Random pinning in a harmonic body-centred cubic lattice: the zero-point energy

Atoms of mass 1 on the infinite body-centred cubic lattice have one displacement x each. A site has 8 neighbours. A bond costs ½K(x_i − x_j)², with K = 1, and each site has a tether ½x². Independently, with probability 1/2, each tether is removed.
Bound the quantum ground-state energy per atom, e, with ħ = 1.

Bounds and ranges, including those in percent, are rounded outwards (lower ends down, upper ends up). Gaps and other percentages come from the printed bounds.

Let ξ = 1 or 0 be the factor on a tether's stiffness, so that ξ_k = ⟨ξᵏ⟩ = 1/2 for every k ≥ 1. With D the force-constant matrix in mass-weighted coordinates, e = ½ tr √D per atom. This is 1.478806 to 1.478807 if every ξ = 1, and 1.387305 to 1.387345 if every ξ = 0. It is jointly concave in the ξ's and, as a trace norm, jointly convex in their square roots. By Jensen's inequality, the uniform crystal with ξ = 1/2 gives e ≤ 1.4341, and that with ξ = 1/4 = ⟨√ξ⟩² gives e ≥ 1.4109. Raising one ξ lowers D^(−1/2), and with it the slope of e in any other, so e is also concave in the probability. Two pure domains thus give e ≥ 1/2 × 1.478806 + 1/2 × 1.387305 ≥ 1.4330.

At most μ₀ = 1 mode per atom can have ω > 0. The moments μ_k = tr Dᵏ per atom are sums over closed walks on the atoms. Staying has the weight (8 + ξ)/m, and stepping along a bond −K/m. Using one tether j times brings a factor ξ_j:
μ₁ = 8 + ξ₁ = 17/2
μ₂ = 72 + 16ξ₁ + ξ₂ = 161/2
μ₃ = 704 + 216ξ₁ + 24ξ₂ + ξ₃ = 1649/2
μ₄ = 7384 + 2816ξ₁ + 416ξ₂ + 16ξ₁² + 32ξ₃ + ξ₄ = 18041/2

Now 2e sums ω over the modes, and μ_k sums ω²ᵏ. By Hölder's inequality, e ≤ ½√(μ₀μ₁) ≤ 1.4578 and e ≥ ½√(μ₁³/μ₂) ≥ 1.3810. Polynomials that are nonnegative for ω ≥ 0 and have no odd power beyond ω, summed over the modes, do better:
(ω − 3)⁴(ω² + 12ω + 45) = ω⁶ − 45ω⁴ + 1215ω² − 3888ω + 3645 ≥ 0, so 7776e ≤ 3645μ₀ + 1215μ₁ − 45μ₂ + μ₃, or e ≤ 1.4371.
ω(ω − 3)⁴(ω³ + 12ω² + 52.2ω + 86.4) = ω⁸ − 37.8ω⁶ + 567ω⁴ − 5103ω² + 6998.4ω ≥ 0, so 13996.8e ≥ 5103μ₁ − 567μ₂ + 37.8μ₃ − μ₄, or e ≥ 1.4201.

Such polynomials with n double roots need the moments up to μ_2n, and the best roots are Gauss nodes. The moments are exact, from an expansion in the fluctuations of ξ with the listed number of terms.
n | μ_2n/μ_(2n−1) | terms | e ≥ | e ≤ | gap/upper bound | seconds from n − 1 to n
2 | 10.9 | 52 | 1.4236 | 1.4362 | 0.88% | 0.004
3 | 12.2 | 232 | 1.4306 | 1.4339 | 0.23% | 0.008
4 | 13.2 | 1004 | 1.43234 | 1.43345 | 0.077% | 0.02
5 | 13.9 | 4260 | 1.43292 | 1.43335 | 0.030% | 0.05
6 | 14.4 | 17786 | 1.433134 | 1.433310 | 0.012% | 0.3
8 | 15.0 | 301402 | 1.433260 | 1.433295 | 0.0024% | 5
9 | 15.1 | 1229970 | 1.433277 | 1.433294 | 0.0012% | 22
In all, 1.433277 ≤ e ≤ 1.433294.

The random mixture lies 0.014% to 0.017% above two pure domains. At other probabilities, with n = 8:
probability | μ₁ | μ₂ | e ≥ | e ≤ | excess over domains
0.1 | 8.9 | 87.3 | 1.469721 | 1.469731 | 0.004% to 0.006%
0.25 | 8.75 | 84.75 | 1.456077 | 1.456094 | 0.009% to 0.012%
0.75 | 8.25 | 76.25 | 1.410318 | 1.410396 | 0.007% to 0.016%
0.9 | 8.1 | 73.7 | 1.396472 | 1.396598 | at most 0.011%